Ising model on the fcc lattice, with J₁, J₃, J₅ and J₆

The infinite fcc lattice consists of the integer points (x, y, z) with x + y + z even, with metric R² = x² + y² + z². Each site has a spin σ = ±1, and H = Σ J σᵢσⱼ, counting each pair once, with couplings labelled by symmetry class.

class | R² | example | pairs per site
1 | 2 | (0,0,0) to (1,1,0) | 6
3 | 6 | (0,0,0) to (2,1,1) | 12
5 | 10 | (0,0,0) to (3,1,0) | 12
6 | 12 | (0,0,0) to (2,2,2) | 4

Bound the ground-state energy per site, E₀, for (J₁, J₃, J₅, J₆) = (−2, 2, −1, 2), (3, −1, 1, 1), (−4, 1, 1, 1), (2, 1, −1, −2), (3, −1, −2, 1) and (3, −2, 1, −2).

With spatial averages C = ⟨σᵢσⱼ⟩, the energy per site is E = 6J₁C₁ + 12J₃C₃ + 12J₅C₅ + 4J₆C₆. An inequality that holds in every state of a small cluster can be averaged over all the cluster's symmetry images. That makes it a linear constraint on these moments in any configuration, periodic or not. Below, a, b, c, … are the values on a cluster's sites, in order, and brackets give the classes of their pairs. Each step adds a constraint that the last optimum violates, and minimizes E again. The steps were picked from a wider search, with the final certificate known.

For (−2, 2, −1, 2), E = −12C₁ + 24C₃ − 12C₅ + 8C₆. Term by term, E ≥ −56 at the moments (C₁, C₃, C₅, C₆) = (1, −1, 1, −1).
On the triangle a (0,0,0), b (3,1,0), c (1,0,1) [ac in class 1; bc in 3; ab in 5], ⟨(b+c−a)²⟩ = 3 − 2C₁ + 2C₃ − 2C₅ ≥ 1, as the sum is odd, so L₁ = 1 − C₁ + C₃ − C₅ ≥ 0. It was −2 at the last optimum; now linear programming gives E ≥ −32 at (1, −1, −1, −1).
On the triangle a (0,0,0), b (3,1,0), c (1,−1,2) [ac in 3; ab in 5; bc in 6], (a+b+c)² ≥ 1 gives L₂ = 1 + C₃ + C₅ + C₆ ≥ 0. It was −2, but (−1, −1, 1, −1) still reaches −32.
On (0,0,0), (1,1,0), (2,2,2) [ab in 1; bc in 3; ac in 6], (a+b+c)² ≥ 1 gives L₃ = 1 + C₁ + C₃ + C₆ ≥ 0. It was −2; now E ≥ −24 at (1/3, −1/3, 1/3, −1).
The certificate is E + 24 = 16L₁ + 4L₂ + 4L₃, in which no term is negative. From above, a search of periodic cells suggests σ = −1 only where z ≡ 0, 1 mod 4 (4-site cell). Per cell 8 of 24, 32 of 48, 16 of 48 and 16 of 16 pairs are antiparallel, which matches the optimum, so E₀ = −24.
Relative to the ordering energy (a uniformly random configuration’s energy minus this one’s), 24, the gap went 133%, 33%, 33%, 0, and dropping one constraint reopens it to 133% (L₁), 33% (L₂) or 33% (L₃). For general couplings the multipliers are 4J₃ − 2J₁ − 4J₅ on L₁, 4J₃ + 8J₅ − 2J₁ on L₂, 4J₁ + 4J₃ − 4J₅ on L₃ and 4J₆ − 2J₁ − 8J₃ − 4J₅ on (1 + C₆). Varying J₅ alone, the proof holds for −3/2 ≤ J₅ ≤ −1.

For (3, −1, 1, 1), E = 18C₁ − 12C₃ + 12C₅ + 4C₆. With L₁ to L₃, E ≥ −46 at (−1, 1, −1, −1).
On (0,0,0), (3,1,0), (1,2,1) [ac, bc in 3; ab in 5], (a+b−c)² ≥ 1 gives L₄ = 1 − 2C₃ + C₅ ≥ 0. It was −2; now E ≥ −30 at (−1, 0, −1, 0).
On (0,0,0), (1,1,0), (1,0,1) [all pairs in class 1], (a+b+c)² ≥ 1 gives L₅ = 1 + 3C₁ ≥ 0. It was −2; now E ≥ −18 at (−1/3, 1/3, −1/3, −1).
The certificate is E + 18 = 4L₂ + 8L₄ + 6L₅. Take σ = −1 only where 2x + z ≡ 0, 1 mod 4 (4-site cell, chalcopyrite-like order). Per cell 16 of 24, 16 of 48, 32 of 48 and 16 of 16 pairs are antiparallel, which matches the optimum, so E₀ = −18.
Relative to the ordering energy, 18, the gap went 156%, 67%, 0, and dropping one constraint reopens it to 15% (L₂), 89% (L₄) or 67% (L₅). The simpler choice of σ = −1 only where x − z ≡ 0 mod 3 (3-site cell) has moments (−1/9, 1/3, 1/9, 1/3), so the certificate's nonzero terms are L₂ = 16/9, L₄ = 4/9 and L₅ = 2/3, and it lies 4·(16/9) + 8·(4/9) + 6·(2/3) = 44/3 above the lower bound.

For (−4, 1, 1, 1), E = −24C₁ + 12C₃ + 12C₅ + 4C₆. With L₁ to L₅, E ≥ −44 at (1, −1, −1, 1).
On (0,0,0), (1,1,0), (−1,0,1) [ab, ac in 1; bc in 3], (b+c−a)² ≥ 1 gives L₆ = 1 − 2C₁ + C₃ ≥ 0. It was −2; now E ≥ −24 at (1/2, 0, −1, 0).
On the sites of L₁, (a+b−c)² ≥ 1 gives L₇ = 1 − C₁ − C₃ + C₅ ≥ 0. It was −1/2; now E ≥ −68/3 at (1/3, −1/3, −1, 1/3).
On (0,0,0), (3,1,0), (0,1,1) [ac in 1; ab, bc in 5], (a+b+c)² ≥ 1 gives L₈ = 1 + C₁ + 2C₅ ≥ 0. It was −2/3; now E ≥ −148/7 at (3/7, −1/7, −5/7, −1/7).
On a (0,0,0), b (1,1,0), c (3,1,0), d (0,2,0) [ab, bd in 1; ad, bc in a further class 2, with R² = 4; ac, cd in 5], ⟨(a−b+c+d)²⟩ = 4 − 4C₁ + 4C₅, so L₉ = 1 − C₁ + C₅ ≥ 0. It was −1/7; now E ≥ −20 at (1/2, 0, −1/2, −1/2).
On a (1,2,−1), b (2,0,0), c (1,1,0), d (−1,0,1), e (0,2,2), add these lines, whose means follow the arrows:
  −(ac + bc) → −2C₁
  ab + de − (cd + ce) → 0, in class 3
  ae + bd → 2C₅
  ad + be → 2C₆
Over 2⁵ states the least sum is −2, so L₁₀ = 1 − C₁ + C₅ + C₆ ≥ 0. It was −1/2, but (1/3, −1/3, −2/3, 0) still reaches −20.
On a (0,1,−1), b (1,−1,0), c (−2,0,0), d (0,0,0), e (0,1,1) [ad, bd, de in 1; ae, cd in 2; ab, ac, be, ce in 3; bc in 5], ⟨(a+b+c−d+e)²⟩ = 5 − 6C₁ + 8C₃ + 2C₅ ≥ 1, so L₁₁ = 2 − 3C₁ + 4C₃ + C₅ ≥ 0. It was −1; now E ≥ −18 at (1/2, 0, −1/2, 0).
The certificate is E + 18 = (5/2)L₆ + (9/2)L₇ + 4L₁₀ + (7/2)L₁₁. Take σ = −1 only where x + y − z ≡ 0, 2 mod 8 (4-site cell). Per cell 6 of 24, 24 of 48, 36 of 48 and 8 of 16 pairs are antiparallel, which matches the optimum, so E₀ = −18.
Relative to the ordering energy, 18, the gap went 144%, 33%, 26%, 17%, 11%, 11%, 0, and dropping one constraint reopens it to 11% (L₆), 11% (L₁₀) or 11% (L₁₁). Dropping just L₇ costs nothing. For general couplings the multipliers are (4J₆ − 15J₁ − 12J₃ − 42J₅)/4 on L₆, (30J₅ − 3J₁ − 12J₃ − 12J₆)/4 on L₇, 4J₆ on L₁₀ and (3J₁ + 12J₃ + 18J₅ − 4J₆)/4 on L₁₁. Varying J₅ alone, the proof holds for 2/5 ≤ J₅ ≤ 26/21. Below 2/5 the structure is beaten by σ = −1 only where z ≡ 0, 1 mod 4 (4-site cell), with moments (1/3, −1/3, 1/3, −1).

For (2, 1, −1, −2), E = 12C₁ + 12C₃ − 12C₅ − 8C₆. With L₁ to L₁₁, E ≥ −28 at (−1/3, −13/15, 7/15, 1).
On the sites of L₂, (a−b+c)² ≥ 1 gives L₁₂ = 1 + C₃ − C₅ − C₆ ≥ 0. It was −4/3; now E ≥ −52/3 at (−1/3, −1/3, 1, −1/3).
On the sites of L₈, (a−b+c)² ≥ 1 gives L₁₃ = 1 + C₁ − 2C₅ ≥ 0. It was −4/3; now E ≥ −16 at (−1/3, −2/3, 1/3, 0).
On (1,2,−1), (0,0,0), (2,1,1) [all pairs in class 3], (a+b+c)² ≥ 1 gives L₁₄ = 1 + 3C₃ ≥ 0. It was −1; now E ≥ −44/3 at (−1/3, −1/3, 1/3, 1/3).
On a (0,0,0), b (2,0,0), c (1,1,0), d (1,3,0), e (1,0,1) [ac, ae, bc, be, ce in 1; ab, cd in 2; ad, bd, de in 5], ⟨(a+b+c−d+e)²⟩ = 5 + 10C₁ − 6C₅ ≥ 1, so L₁₅ = 2 + 5C₁ − 3C₅ ≥ 0. It was −2/3; now E ≥ −124/9 at (−1/3, −1/3, 1/9, 5/9).
On a (0,0,0), b (1,1,0), c (1,0,1), d (0,1,1), e (2,2,2) [ab, ac, ad, bc, bd, cd in 1; be, ce, de in 3; ae in 6], ⟨(a+b+c+d+e)²⟩ = 5 + 12C₁ + 6C₃ + 2C₆ ≥ 1, so L₁₆ = 2 + 6C₁ + 3C₃ + C₆ ≥ 0. It was −4/9; now E ≥ −40/3 at (−1/3, −2/9, 1/9, 2/3).
On a (0,0,0), b (3,1,0), c (0,1,1), d (1,−1,2), e (2,2,2), add:
  ac → C₁
  ad + be + cd − ce → 2C₃
  −(ab + bc + de) → −3C₅
  −(ae + bd) → −2C₆
Over 2⁵ states the least sum is −2, so L₁₇ = 2 + C₁ + 2C₃ − 3C₅ − 2C₆ ≥ 0. It was −4/9; now E ≥ −12 at (−1/3, −1/3, −1/3, 1).
The certificate is E + 12 = (8/3)L₅ + (4/3)L₁₄ + 4L₁₇. Take σ = −1 only where y ≡ 0 mod 2 (2-site cell, L1₀ order). Per cell 8 of 12, 16 of 24, 16 of 24 and 0 of 8 pairs are antiparallel, which matches the optimum, so E₀ = −12.
Relative to the ordering energy, 12, the gap went 133%, 44%, 33%, 22%, 15%, 11%, 0, and dropping one constraint reopens it to 11% (L₁₇). Dropping just L₅ or L₁₄ costs nothing. The simpler choice of σ = +1 everywhere has moments (1, 1, 1, 1), so the certificate's nonzero terms are L₅ = 4 and L₁₄ = 4, and it lies (8/3)·4 + (4/3)·4 = 16 above the lower bound.

For (3, −1, −2, 1), E = 18C₁ − 12C₃ − 24C₅ + 4C₆. With L₁ to L₁₇, E ≥ −178/7 at (−1/7, 5/7, 3/7, −1).
On (2,0,0), (1,1,0), (0,−1,1) [ab in 1; ac, bc in 3], (a+b−c)² ≥ 1 gives L₁₈ = 1 + C₁ − 2C₃ ≥ 0. It was −4/7; now E ≥ −22 at (−1/7, 3/7, 3/7, −1).
On the sites of L₂, (b+c−a)² ≥ 1 gives L₁₉ = 1 − C₃ − C₅ + C₆ ≥ 0. It was −6/7; now E ≥ −130/7 at (−1/7, 3/7, 3/7, −1/7).
On a (1,2,−1), b (0,0,0), c (3,1,0), d (3,0,1), e (0,1,1), add:
  be + cd → 2C₁
  ac − (ab + ae) → −C₃
  −(bc + bd + ce + de) → −4C₅
  ad → C₆
Over 2⁵ states the least sum is −2, so L₂₀ = 2 + 2C₁ − C₃ − 4C₅ + C₆ ≥ 0. It was −4/7; now E ≥ −114/7 at (−1/7, 3/7, 3/7, 3/7).
On a (1,0,−1), b (0,1,−1), c (0,0,0), d (3,1,0), e (1,3,0), f (2,1,1), g (1,2,1), add:
  2(ab + ac + bc) + df + eg + fg → 9C₁
  dg + ef − (af + bg + cf + cg) − 2(ad + be) → −6C₃
  −2(ae + bd + cd + ce) → −8C₅
  2de − (ag + bf) → 0, in a further class 4, with R² = 8
Over 2⁷ states the least sum is −5, so L₂₁ = 5 + 9C₁ − 6C₃ − 8C₅ ≥ 0. It was −16/7; now E ≥ −14 at (1, 1, 1, 1).
The certificate is E + 14 = (8/11)L₁₉ + (36/11)L₂₀ + (14/11)L₂₁ + (4/11)(1 − C₃). Take σ = +1 everywhere. Per cell 0 of 6, 0 of 12, 0 of 12 and 0 of 4 pairs are antiparallel, which matches the optimum, so E₀ = −14.
Relative to the ordering energy, 14, the gap went 82%, 57%, 33%, 16%, 0, and dropping one constraint reopens it to 11% (L₂₀) or 16% (L₂₁). Dropping just L₁₉ costs nothing. As C₁ = 1 + (8/11)L₁₉ − (8/11)L₂₀ + (3/11)L₂₁ − (18/11)(1 − C₃), and C₁ ≤ 1 always, any configuration within ε of E₀ has 1 − (9/2)ε ≤ C₁ ≤ 1.

For (3, −2, 1, −2), E = 18C₁ − 24C₃ + 12C₅ − 8C₆. With L₁ to L₂₁, E ≥ −26 at (−1/3, 1/3, −1/3, 1).
On the sites of L₁₆, ⟨(a+b+c+d−e)²⟩ = 5 + 12C₁ − 6C₃ − 2C₆ ≥ 1, so L₂₂ = 2 + 6C₁ − 3C₃ − C₆ ≥ 0. It was −2; now E ≥ −62/3 at (−1/27, 7/27, −13/27, 1).
On the sites of L₁₇, add:
  ac → C₁
  −(ad + be + cd + ce) → −4C₃
  ab + bc + de → 3C₅
  −(ae + bd) → −2C₆
Over 2⁵ states the least sum is −2, so L₂₃ = 2 + C₁ − 4C₃ + 3C₅ − 2C₆ ≥ 0. It was −68/27; now E ≥ −178/13 at (−3/13, 4/13, −5/13, −4/13).
On a (−1,0,−1), b (2,1,−1), c (1,−1,0), d (2,0,0), e (−1,1,0), f (0,2,0), g (0,−1,1), k (1,2,1), l (0,0,2), m (1,1,2), add:
  6(cg + fk) + 4(ae + bd) − 4(cd + ef) → 12C₁
  −(cl + dm + el + fm) − 4(dg + dk + eg + ek) − 6(ac + af + bc + bf) − 8(ag + bk) → −60C₃
  8(ab + gk) + 6(ck + fg) + 4(ad + be + cf) → 40C₅
  −8(ak + bg) → −16C₆
  cm + dl + em + fl − 2(ce + df) → 0, in class 4
Over 2¹⁰ states the least sum is −24, so L₂₄ = 6 + 3C₁ − 15C₃ + 10C₅ − 4C₆ ≥ 0. It was −25/13; now E ≥ −2174/179 at (−49/179, 7/179, −65/179, 43/179).
On a cluster of 12 sites, optimized weights (not listed), checked on all 2¹² states, give L₂₅ = 12 + 9C₁ − 26C₃ + 21C₅ − 8C₆ ≥ 0. It was −184/179; now E ≥ −422/35 at (−33/175, 31/175, −1/7, 59/175).
The certificate is E + 422/35 = (82/35)L₂₂ + (39/35)L₂₃ + (24/35)L₂₄ + (3/35)L₂₅. Take σ = −1 only where x − z ≡ 0 mod 3 (3-site cell). Per cell 10 of 18, 12 of 36, 16 of 36 and 4 of 12 pairs are antiparallel, and the moments are (−1/9, 1/3, 1/9, 1/3), so −422/35 ≤ E₀ ≤ −34/3. The gap, (39/35)·(2/9) + (24/35)·(4/9) + (3/35)·2 = 76/105, comes from L₂₃ = 2/9, L₂₄ = 4/9 and L₂₅ = 2. The search did not close it.
Relative to the ordering energy, 34/3, the gap went 129%, 82%, 21%, 7.2%, 6.4%, and dropping one constraint widens it to 31% (L₂₂), 12% (L₂₃), 12% (L₂₄) or 7.2% (L₂₅). The simpler choice of σ = −1 only where y ≡ 0 mod 2 (2-site cell, L1₀ order) has moments (−1/3, −1/3, −1/3, 1), so the certificate's nonzero terms are L₂₄ = 8/3 and L₂₅ = 8/3, and it lies (24/35)·(8/3) + (3/35)·(8/3) = 72/35 above the lower bound.

The searches whose results were kept took 2 s.